Width of the third band of the optical superlattice −cos 2x + 1.5 cos 4x

An atom on the infinite line has H = −d²/dx² + V with V = −cos 2x + 1.5 cos 4x, of period π, in recoil units. Bound the width of band 3, counting the lowest as 1.

Bounds are rounded outwards (lower ones down, upper ones up). Percentages, and bounds on the width for this V, come from the printed numbers.

V is even, so by Floquet theory gap n lies between the levels aₙ and bₙ that grow out of cos nx and sin nx. Band 3 runs from max(a₂, b₂) to min(a₃, b₃), and bounding all four as below shows that these are a₂ and a₃. Subdividing the period proves V ≥ v = −1.59, against −2.5 from the amplitudes alone.

a₂ is the second level among 1, cos 2x, cos 4x, …, where
V × 1 = −cos 2x + 1.5 cos 4x
V cos 2x = −0.5 + 0.75 cos 2x − 0.5 cos 4x + 0.75 cos 6x
V cos 4x = 0.75 − 0.5 cos 2x − 0.5 cos 6x + 0.75 cos 8x
Twice the mean of f(H − E)g, for f and g up to cos 4x, is the matrix

  [−2E, −1, 1.5]
  [−1, 4.75 − E, −0.5]
  [1.5, −0.5, 16 − E]

At E = 4.817 its pivots in Gaussian elimination (exact in sign) are −9.63, 0.0368 and −0.267. As two are negative, min–max gives a₂ < 4.817. On the omitted waves H − E ≥ q² + v − E, where q ≥ 6 is the wave number. So the Schur complement is at least the matrix minus Σ uuᵀ/(q² + v − E), with u each wave's column of couplings. For the lower bound take E = 4.798:

omitted | u | denominator
cos 6x | (0, 0.75, −0.5) | 36 − 1.59 − 4.798 = 29.612
cos 8x | (0, 0, 0.75) | 64 − 1.59 − 4.798 = 57.612

The entries that change are
(2, 2): −0.048 − 0.5625/29.612 ≈ −0.0670
(2, 3): −0.5 + 0.375/29.612 ≈ −0.4873
(3, 3): 11.202 − 0.25/29.612 − 0.5625/57.612 ≈ 11.1838

The pivots become −9.60, 0.0372 and 0.286. As only one is negative, a₂ ≥ 4.798.

a₃ is the second level among cos x, cos 3x, cos 5x, …, where
V cos x = −0.5 cos x + 0.25 cos 3x + 0.75 cos 5x
V cos 3x = 0.25 cos x − 0.5 cos 5x + 0.75 cos 7x
V cos 5x = 0.75 cos x − 0.5 cos 3x − 0.5 cos 7x + 0.75 cos 9x
Up to cos 5x the matrix is

  [0.5 − E, 0.25, 0.75]
  [0.25, 9 − E, −0.5]
  [0.75, −0.5, 25 − E]

At E = 8.994 its pivots are −8.49, 0.0134 and −1.03. As two are negative, a₃ < 8.994. For the lower bound take E = 8.979:

omitted | u | denominator
cos 7x | (0, 0.75, −0.5) | 49 − 1.59 − 8.979 = 38.431
cos 9x | (0, 0, 0.75) | 81 − 1.59 − 8.979 = 70.431

The entries that change are
(2, 2): 0.021 − 0.5625/38.431 ≈ 0.006363
(2, 3): −0.5 + 0.375/38.431 ≈ −0.490242
(3, 3): 16.021 − 0.25/38.431 − 0.5625/70.431 ≈ 16.006508

The pivots become −8.48, 0.0137 and 0.117. As only one is negative, a₃ ≥ 8.979.

So 4.162 ≤ a₃ − a₂ ≤ 4.196. With other numbers of waves in each sector:

waves | a₂ | a₃ | uncertainty/width | time
2 | [4.791, 4.854] | [8.976, 9.008] | 2.3% | 2 ms
3 | [4.798, 4.817] | [8.979, 8.994] | 0.81% | 2 ms
4 | [4.799766, 4.799820] | [8.979649, 8.979665] | 0.0017% | 2 ms
5 | [4.7997683, 4.7997714] | [8.9796494, 8.9796512] | 0.00012% | 2 ms

The width therefore lies in [4.1798780, 4.1798829], about 84% of the free value 9 − 4.

A band's Wannier function is centred on x = 0 if its two edges have the same parity, and on π/2 otherwise (Kohn, Zak). Certified with up to 24 waves, and rounded outwards:

band | bottom | top | centre
1 | a₀ ≥ −0.1630 | a₁ ≤ 0.4689 | 0
2 | b₁ ≥ 1.2783 | b₂ ≤ 3.2142 | 0
3 | a₂ ≥ 4.7997 | a₃ ≤ 8.9797 | 0
4 | b₃ ≥ 9.1660 | b₄ ≤ 15.9944 | 0
5 | a₄ ≥ 16.0707 | a₅ ≤ 25.0170 | 0

Changing one amplitude:

amplitude of cos 4x | width of band 3
−1.5 | [4.26, 4.27]
0 | [4.91, 4.92]
0.75 | [4.52, 4.53]
1.5 | [4.17, 4.18]
3 | [3.58, 3.59]
4.5 | [3.12, 3.13]